Handy–Bessis bounds for the potential −2/r − r² inside a hard wall at r = 2 (two dimensions, ℓ = 0)

A particle in two dimensions has H = p² + V(r) inside a hard wall at r = 2, with V = −2/r − r² and ħ = 2m = 1. Its angular momentum is ℓ = 0. Bound the lowest level of this sector, E₀.

Bounds, including derived ones, are rounded outwards (lower ones down, upper ones up). Widths and widening factors come from the printed numbers.

The reduced radial function u obeys −u″ + Uu = Eu, with U = −0.25r⁻² − 2r⁻¹ − r², and vanishes at the origin like √r. The lowest state has no node, so μₜ = ∫rᵗ Gu dr, with G = √r, are the moments of a positive measure. For a test function Gh, (H − E)Gh = GR with
  R = −h″ − r⁻¹h′ + (−r² − 2r⁻¹ − E)h.
At E = E₀, ∫GRu dr = −σh(2), where σ = √r |u′| at r = 2. Taking h = rᵗ gives
  −μₜ₊₂ − Eμₜ − 2μₜ₋₁ − t²μₜ₋₂ + σ·2ᵗ = 0
With μ₀ = 1, in terms of E, μ₁, μ₋₁ and μ₂,
  σ = E + 2μ₋₁ + μ₂
  μ₃ = −2 + 2E − Eμ₁ + 3μ₋₁ + 2μ₂
  μ₄ = −4 + 4E − 2μ₁ + 8μ₋₁ + 4μ₂ − Eμ₂
  μ₅ = 10E − 2E² − 9μ₁ + E²μ₁ + 16μ₋₁ − 3Eμ₋₁ + 6μ₂ − 2Eμ₂

Their Hankel matrix must be positive, also when weighted by 2r⁻¹ − 1. For instance,
  μ₁μ₃ − μ₂² = −2μ₁ + 2Eμ₁ − Eμ₁² + 2μ₁μ₂ + 3μ₁μ₋₁ − μ₂² ≥ 0
  μ₂μ₄ − μ₃² = −4 + 8E − 4E² − 4Eμ₁ + 4E²μ₁ + 4μ₂ − 4Eμ₂ + 12μ₋₁ − 12Eμ₋₁ − E²μ₁² − 2μ₁μ₂ + 4Eμ₁μ₂ + 6Eμ₁μ₋₁ − Eμ₂² − 4μ₂μ₋₁ − 9μ₋₁² ≥ 0
Where that fails, some h has R > 0 and is not negative at a wall, which the integral above forbids at E₀. At E = −5.6,
  h = r⁴ − 7r³ + 17r² − 18.5r + 9.2
  h′ = 4r³ − 21r² + 34r − 18.5
  h″ = 12r² − 42r + 34
  R = −r⁶ + 7r⁵ − 11.4r⁴ − 22.7r³ + 84r² − 74.6r + 20.52 + 0.1r⁻¹
R is positive for 0 < r < 2, with minimum 0.12 at r ≈ 0.676. As h > 0 too, the local energy E + R/h exceeds E, and E₀ > −5.6 (Barta).
At E = −4.35,
  h = r⁶ − 9r⁵ + 36r⁴ − 85.6r³ + 130.8r² − 126.9r + 63.42
  h′ = 6r⁵ − 45r⁴ + 144r³ − 256.8r² + 261.6r − 126.9
  h″ = 30r⁴ − 180r³ + 432r² − 513.6r + 261.6
  R = −r⁸ + 9r⁷ − 31.65r⁶ + 44.45r⁵ + 7.8r⁴ − 92.46r³ + 100.76r² − 43.215r + 6.477 + 0.06r⁻¹
R is positive for 0 < r < 2, with minimum 0.051 at r ≈ 0.452. Also h > 0, so E₀ > −4.35.
At E = −1,
  h = −r² + 5r − 5.8
  h′ = −2r + 5
  h″ = −2
  R = r⁴ − 5r³ + 4.8r² + 7r − 11.8 + 6.6r⁻¹
R is positive for 0 < r < 2. Here h(2) = 0.2, and h changes sign at r ≈ 1.83. Kept only where h < 0, so that hR < 0, the test function is a trial state of energy below E, so E₀ < −1.
At E = −4.295,
  h = −r⁶ + 9r⁵ − 36.4r⁴ + 87.7r³ − 135.55r² + 132.94r − 66.87
  h′ = −6r⁵ + 45r⁴ − 145.6r³ + 263.1r² − 271.1r + 132.94
  h″ = −30r⁴ + 180r³ − 436.8r² + 526.2r − 271.1
  R = r⁸ − 9r⁷ + 32.105r⁶ − 47.045r⁵ − 2.788r⁴ + 91.5315r³ − 108.31725r² + 52.7773r − 10.88665 + 0.8r⁻¹
R is positive for 0 < r < 2, with minimum 0.013 at r ≈ 0.777. Here h(2) = 0.01, and h changes sign just inside the wall, so E₀ < −4.295.
The table has the best bounds found as more moments are used, each with an exactly checked h. Diagonalization guides the search for E. The interval's width is relative to the first excitation energy in this sector, E₁ − E₀ ≈ 6.10.

moments up to | matrix size | E₀ | width | seconds
r² | 2 | none | — | 0.02
r⁴ | 3 | [−12.5, −2.3] | 1.7 | 0.05
r⁶ | 4 | [−5.3, −3.96] | 0.22 | 0.05
r⁸ | 5 | [−4.337, −4.301] | 0.0059 | 0.05
r¹⁰ | 6 | [−4.31494, −4.31474] | 3.3×10⁻⁵ | 0.06
r¹² | 7 | [−4.314857, −4.314826] | 5.1×10⁻⁶ | 0.06
r¹⁴ | 8 | [−4.31484385, −4.31484329] | 9.2×10⁻⁸ | 0.08

With moments up to r⁸: leaving out the matrix weighted by 2r⁻¹ − 1 widens the interval to [−4.61, −4.268], by a factor of 9.5.

Let E* be the lowest level for ℓ = 1. With test functions r^(3/2) h, and now μₜ = ∫rᵗ r^(3/2) u dr and σ = r^(3/2) |u′| at r = 2,
  R = −h″ − 3r⁻¹h′ + (−r² − 2r⁻¹ − E)h
  −μₜ₊₂ − Eμₜ − 2μₜ₋₁ − t(t + 2)μₜ₋₂ + σ·2ᵗ = 0
  σ = E + 2μ₋₁ + μ₂
  μ₃ = −2 + 2E − Eμ₁ + μ₋₁ + 2μ₂
  μ₄ = −8 + 4E − 2μ₁ + 8μ₋₁ + 4μ₂ − Eμ₂
At E = −0.2,
  h = r² − 7r + 10.01
  h′ = 2r − 7
  h″ = 2
  R = −r⁴ + 7r³ − 9.81r² − 3.4r + 8.002 + 0.98r⁻¹
R is positive for 0 < r < 2, with minimum 0.038 at r ≈ 1.47. Also h > 0, so E* > −0.2.
At E = 0.32,
  h = −r⁴ + 3.8r³ − 6r² + 19.7r − 29.79
  h′ = −4r³ + 11.4r² − 12r + 19.7
  h″ = −12r² + 22.8r − 12
  R = r⁶ − 3.8r⁵ + 6.32r⁴ − 18.916r³ + 48.11r² − 51.304r + 18.1328 + 0.48r⁻¹
R is positive for 0 < r < 2, with minimum 0.023 at r ≈ 1.00. Here h(2) = 0.01, and h changes sign just inside the wall, so E* < 0.32.
Moments up to r¹⁴ put E* in [0.26603992, 0.26604017], and E* − E₀ in [4.58088321, 4.58088402].